Bounds on the pair-binding energy of a hexagonal antiprism in the attractive Hubbard model

The 12 sites have one orbital each, and the 24 bonds are 1–2–…–12, 1–3, 1–11, 1–12, 2–4, 2–12, 3–5, 4–6, 5–7, 6–8, 7–9, 8–10, 9–11 and 10–12. The Hamiltonian is H = −t Σ hᵢⱼ + U Σ nᵢ↑nᵢ↓, where hᵢⱼ = Σσ (c†ᵢσ cⱼσ + h.c.) hops along a bond. Here t = 1 and U = −4, so energies are in units of t.

E(N) is the lowest energy of this finite lattice model with N electrons and any spin. We bound Δ = E(12) + E(10) − 2E(11).

Bounds are rounded outwards (lower ones down, upper ones up). Differences and percentages come from the printed numbers.

The one-electron levels are −4, −2.732 (twice), 0 (three times), 0.732 (twice) and 2 (four times), so 11 free electrons leave an open shell, with five in the three orbitals at 0.

energy | N = 10 | N = 11 | N = 12 | second difference
free electrons | −18.928 | −18.928 | −18.928 | 0.000
least interaction energy | −20 | −20 | −24 | −4
best determinant found (upper bounds) | −28.656 | −29.717 | −32.011 | −1.233
Lanczos vector (upper bounds) | −30.730 | −31.556 | −34.130 | −1.748

The Lanczos vectors have spins 0, 1/2 and 0. To prove Δ < 0, a lower bound on E(11) must exceed the mean of its neighbours' upper bounds, −32.43. For each N we minimize ⟨H⟩ over moments for which ⟨A†B⟩ is a positive semidefinite matrix and ⟨A†(Σnᵢ − N)⟩ = 0, averaging over the 24 permutations of the sites that preserve H, and verify the dual solution in interval arithmetic. For N = 11 every multiplet has a member with total Sᶻ = ½, so that is fixed too. Rung 0 draws A and B from 1, cᵢσ, nᵢ, nᵢ↑nᵢ↓, cᵢ↑cᵢ↓ and the spins Sᵢ, and each later rung adds a family, all together with adjoints, spin-rotated images and i ↔ j.

rung | added | most moments | seconds | E(10) ≥ | E(11) ≥ | E(12) ≥ | Δ ≥ | Δ ≤
0 | – | 63 | 0.2 | −38.929 | −38.929 | −42.929 | −18.746 | 12.998
1 | nᵢ↓cᵢ↑ on the 12 sites | 87 | 0.2 | −32.408 | −33.781 | −35.974 | −5.270 | 2.702
2 | c†ⱼ↓cᵢ↑cᵢ↓ on the 24 bonds | 273 | 0.7 | −32.293 | −33.565 | −35.704 | −4.885 | 2.270
3 | nᵢcⱼ↑ on the 24 bonds | 579 | 3.0 | −31.311 | −32.706 | −34.803 | −3.002 | 0.552
4 | c†ᵢσ cⱼσ′ and cᵢσ cⱼσ′ on the 24 bonds | 863 | 5.6 | −31.290 | −32.703 | −34.772 | −2.950 | 0.546
5 | c†ₖ↓cᵢ↑cᵢ↓ on the 24 pairs i, k two bonds apart | 1294 | 13 | −31.211 | −32.563 | −34.664 | −2.763 | 0.266
6 | nᵢcₖ↑ on the 24 pairs i, k two bonds apart | 1697 | 33 | −31.102 | −32.346 | −34.513 | −2.503 | −0.168
7 | Sᶻᵢcⱼ↑ + S⁻ᵢcⱼ↓ on the 24 bonds | 2398 | 88 | −31.064 | −32.305 | −34.474 | −2.426 | −0.250

Rung 6 is the first to prove Δ < 0, so no chemical potential makes N = 11 the ground state. Moving one electron between two separate copies that hold 11 each lowers their total energy by 0.250 to 2.426. The last brackets on the three energies are 0.334, 0.749 and 0.344 wide, which makes that on Δ 2.176 wide, or 124% of the trial states' |Δ|.

Rung 7 gives these bounds when it is told less about the sector. With only the mean number fixed, it admits an equal mixture of 10 and 12 electrons, so no list of operators could prove Δ < 0.

rung 7 with | E(10) ≥ | E(11) ≥ | E(12) ≥ | Δ ≥ | Δ ≤
no condition on Sᶻ | −31.064 | −32.805 | −34.474 | −2.426 | 0.750
only ⟨Σnᵢ⟩ = N | −31.064 | −32.805 | −34.474 | −2.426 | 0.750

These are some of the last rung's uncertified moments, with the symmetry-averaged trial states' in brackets.

moment | N = 10 | N = 11 | N = 12
⟨n₁⟩ | 0.833 (0.833) | 0.917 (0.917) | 1.000 (1.000)
Σ⟨nᵢ↑nᵢ↓⟩ | 3.602 (3.578) | 3.939 (3.771) | 4.635 (4.598)

Around other electron numbers, rung 7 gives:

N | E(N) ≥ | E(N) ≤ | Δ ≥ | trial Δ | Δ ≤
7 | −24.714 | −24.422 | – | – | –
8 | −27.362 | −27.087 | 0.751 | 1.642 | 2.192
9 | −28.709 | −28.110 | −2.206 | −1.597 | −0.399
10 | −31.064 | −30.730 | 0.446 | 1.794 | 2.462
11 | −32.305 | −31.556 | −2.426 | −1.748 | −0.250
12 | −34.474 | −34.130 | 0.386 | 1.803 | 2.491
13 | −35.569 | −34.901 | −2.235 | −1.561 | −0.225
14 | −37.563 | −37.233 | 0.432 | 1.676 | 2.336
15 | −38.465 | −37.889 | – | – | –